Weighted clusters for the spin-1/2 Heisenberg model in a field on the doubly decorated body-centred cubic lattice, J = (1, 1), h = 1

Spins 1/2 sit on the infinite body-centred cubic lattice with two extra sites in a row on every bond. Its 3D cell has nine sites (A, B1 to B8), and B4(−1,−1,−1) is B4 shifted by (−1,−1,−1) cells. Each cell's twelve bonds form two symmetry classes:
class 1, J₁ = 1: A–B1, A–B2, A–B3, A–B4, A–B5, A–B6, A–B7, A–B8 (making eight-arm stars)
class 2, J₂ = 1: B1–B4(−1,−1,−1), B2–B3(1,0,0), B5–B8(0,1,0), B6–B7(0,0,−1) (making dimers)
H = Σ J Sᵢ·Sⱼ − h Σ Sᶻᵢ counts each bond once, with h = 1 and ħ = 1. Bound the ground-state energy per site, e.

Bounds are rounded outwards (lower ones down, upper ones up), and the levels in the term-by-term sum down. Unless stated otherwise, gaps and percentages come from the printed numbers.

Let c₁, c₂ be the means of ⟨S·S⟩ over each class and m(A), m(B) those of ⟨Sᶻ⟩ over each letter's sites. Then e = (8/9)c₁ + (4/9)c₂ − (1/9)m(A) − (8/9)m(B). Let each bond take the field 0.125 |J| from an A site and 0.5 |J| from a B site. One bond splits by its total Sᶻ, with levels −0.25 ± √(0.5² + 0.1875²), −0.0625, 0.5625 in class 1; −0.75, 0.25, −0.25, 0.75 in class 2. Term by term, e ≥ −(8/9) × 0.7841 − (4/9) × 0.75 > −1.0304.

Any state bounds e from above. These repeat a unit along the given cell vectors, perhaps with commuting or disjoint gates on top, so that interval arithmetic can evaluate them on the infinite lattice.
optimized unit | repeated by | e ≤
18 unentangled spins | (1,1,0) (1,0,1) (0,1,1) | −0.5057
18 spins with 24 commuting gates exp(−iθSᶻSᶻ), one a bond, in local axes | (1,1,0) (1,0,1) (0,1,1) | −0.5650
one 10-site and one 8-site cluster | (1,1,0) (1,0,1) (0,1,1) | −0.5445
one 10-site and one 8-site cluster joined by two 4-site and one 2-site gate | (1,1,0) (1,0,1) (0,1,1) | −0.5649

For Anderson's cluster bound, spread one cell's total couplings, 8 for c₁, 4 for c₂, −1 for m(A) and −8 for m(B), over the matching terms in a cluster, to make an operator W. Averaged over its symmetry copies, ⟨W⟩ = 9e in the ground state, so e ≥ λ/9 for its lowest eigenvalue λ. The weights can be tuned, and other terms added with weights that cancel over equivalent places, since neither changes that average. These are six of 41 clusters tried with tuned weights, each the best trade-off of bound and simplicity in its size range, except V, picked as a weaker contrast:
I, B1 with its two neighbours and two further sites: B1, B4(−1,−1,−1), A, B4, B1(1,1,1)
II, B1 with its two neighbours and four further sites: B1, B4(−1,−1,−1), A, B4, B2, B5, B7
III, A with seven of its eight neighbours and one further site: A, B1, B2, B5, B7, B3, B6, B8, B4(−1,−1,−1)
IV, A with its eight neighbours and three further sites: A, B1, B4, B2, B5, B7, B3, B6, B8, B2(−1,0,0), B5(0,−1,0), B7(0,0,−1)
V, a class-2 bond with its two neighbours and eight further sites: B1, B4(−1,−1,−1), A, A(−1,−1,−1), B4, B1(−1,−1,−1), B3, B6, B8, B2(−1,−1,−1), B5(−1,−1,−1), B7(−1,−1,−1)
VI, A with its eight neighbours and five further sites: A, B1, B4, B2, B5, B7, B3, B6, B8, B4(−1,−1,−1), B1(1,1,1), B2(−1,0,0), B5(0,−1,0), B7(0,0,−1)

The table has certified lower bounds on e, with the number of free weights in brackets. The gap is from a row's best bound to the best trial state's energy, relative to that energy's magnitude, 0.5650.
cluster | sites | bonds by class | equal weights | tuned weights | added pair terms | added three-site terms | gap | seconds
I | 5 | 2+2 | −0.7285 | −0.7072 (1) | none free | none free | 25% | 0.2
II | 7 | 5+1 | −0.8427 | −0.6169 (5) | −0.6131 (11) | −0.6113 (20) | 8.2% | 0.8
III | 9 | 7+1 | −0.8697 | −0.5955 (5) | −0.5879 (15) | −0.5867 (51) | 3.8% | 2
IV | 12 | 8+3 | −0.7039 | −0.5805 (7) | −0.5765 (29) | −0.5758 (149) | 1.9% | 16
V | 12 | 10+1 | −0.8922 | −0.6096 (4) | −0.6081 (10) | −0.6081 (19) | 7.6% | 3
VI | 14 | 8+5 | −0.6065 | −0.5771 (11) | −0.5757 (55) | not run | 1.9% | 27
On VI, tuned weights close 71% of the gap from −0.6065 and added pair terms 3.4%. The 9 sites of III beat the 12 of V by 0.0214.

Number the sites of IV from 1 to 12. Each row's terms share its weight evenly.
for | terms | equal weight | mean in a ground state of that W | tuned weight
c₁ | 1–2 | 1 | −0.331 | 0.8
c₁ | 1–3 | 1 | −0.331 | 0.9
c₁ | 1–4, 1–5, 1–6 | 3 | −0.331 | 2.6
c₁ | 1–7, 1–8, 1–9 | 3 | −0.148 | 3.7
c₂ | 7–10, 8–12, 9–11 | 4 | −0.716 | 4
m(A) | 1 | −1 | −0.297 | −1
m(B) | 2 | −8/11 | 0.458 | −0.1
m(B) | 3 | −8/11 | 0.458 | −0.1
m(B) | 4, 5, 6 | −24/11 | 0.458 | −0.2
m(B) | 7, 8, 9 | −24/11 | 0.113 | −4.1
m(B) | 10, 11, 12 | −24/11 | −0.111 | −3.5
Equal weights let m(B) be −0.111 on site 10 but 0.458 on the equivalent site 3. Tuning gives these two terms the weights −1.2 and −0.10, and both means become 0.249 in a mixture of the tuned W's lowest states. For total Sᶻ = 1, 2, 3, 4, 5, W's lowest levels are −5.1915, −5.2240, −5.2265, −5.1886, −5.1035, and no other sector goes below the least of them. With these rounded weights, interval Cholesky factorization proves W ≥ −5.2265, so e ≥ −0.5808. The table's −0.5805 comes from a separate certificate, with the weights tuned to seven decimals.

That optimum still tells apart operators that the lattice makes equivalent. Added terms equalize the sets (a), (b) and (c) in turn, each the best of up to four tried, using eight of the 22 further free weights.
set | added terms | mean just before its turn | weight
(a) | SˣSˣ + SʸSʸ on 2–4, 2–5, 2–6 | 0.200 | 0.72
(a) | SˣSˣ + SʸSʸ on 3–7, 3–8, 3–9 | 0.179 | 0.36
(a) | SˣSˣ + SʸSʸ on 4–5, 4–6, 5–6 | 0.200 | 0.67
(a) | SˣSˣ + SʸSʸ on 7–8, 7–9, 8–9 | 0.157 | −1.75
(b) | Sᶻ₂Sᶻ₄, Sᶻ₂Sᶻ₅, Sᶻ₂Sᶻ₆ | 0.087 | 0.46
(b) | Sᶻ₃Sᶻ₈, Sᶻ₃Sᶻ₉, Sᶻ₃Sᶻ₇ | 0.070 | 0.46
(b) | Sᶻ₄Sᶻ₅, Sᶻ₄Sᶻ₆, Sᶻ₅Sᶻ₆ | 0.087 | 0.49
(b) | Sᶻ₇Sᶻ₈, Sᶻ₇Sᶻ₉, Sᶻ₈Sᶻ₉ | 0.064 | −1.41
(c) | SˣSˣ + SʸSʸ on 2–7, 2–8, 2–9 | 0.158 | −0.05
(c) | SˣSˣ + SʸSʸ on 3–4, 3–5, 3–6 | 0.169 | 0.21
(c) | SˣSˣ + SʸSʸ on 4–8, 4–9, 5–7, 5–8, 6–7, 6–9 | 0.158 | −0.16
The eleven earlier weights are now 0.9, 0.9, 2.71, 3.49, 4, −1, −0.02, −0.06, −0.04, −4.42, −3.46. With this rounding, W ≥ −5.1932, so e ≥ −0.5771, a gain of 0.0037. With unrounded weights, the three steps bring 46%, 50% and 4% of the gain. The table's −0.5765 comes from a separate certificate, with all 29 free weights tuned to seven decimals.

The best lower bound is the table's entry for VI with added pair terms, whose certificate isn't printed. So −0.5757 ≤ e ≤ −0.5650, which is 0.0593 to 0.0700 below the unentangled state's −0.5057. Diagonalizing 9 sites with periods (1,0,0) (0,1,0) (0,0,1) gives an uncertified −0.5556, which the upper bound rules out for the infinite lattice.
uncertified mean | optimum of cluster VI | best trial state | difference × coefficient in e
c₁ | −0.3044 | −0.3061 | −0.0015
c₂ | −0.0980 | 0.0169 | 0.0511
m(A) | −0.1953 | −0.2687 | 0.0082
m(B) | 0.3186 | 0.3716 | −0.0471
The last column adds up to 0.0107, which is cluster VI's gap.

Retuning cluster IV, without added terms, at other values of h gives these bounds, beside its uncertified means:
h | e ≥ | c₁ | c₂ | m(A) | m(B)
0.25 | −0.5320 | −0.27 | −0.64 | 0.01 | 0.02
0.5 | −0.5379 | −0.27 | −0.62 | 0.02 | 0.04
0.75 | −0.5506 | −0.28 | −0.55 | −0.01 | 0.09
1.25 | −0.6623 | −0.31 | 0.21 | −0.35 | 0.48
1.5 | −0.7589 | −0.31 | 0.22 | −0.35 | 0.48
2 | −0.9530 | −0.31 | 0.22 | −0.35 | 0.48
Used as a trial state at another h, the original ground state has energy e + (−(1/9)m(A) − (8/9)m(B))(h − 1), which can't be below that row's bound. Since e ≤ −0.5650, h = 1.5 gives (1/9)m(A) + (8/9)m(B) ≤ (−0.7589 + 0.5650)/(−0.5) ≤ 0.388 and h = 0.75 gives (1/9)m(A) + (8/9)m(B) ≥ (−0.5506 + 0.5650)/0.25 ≥ 0.057.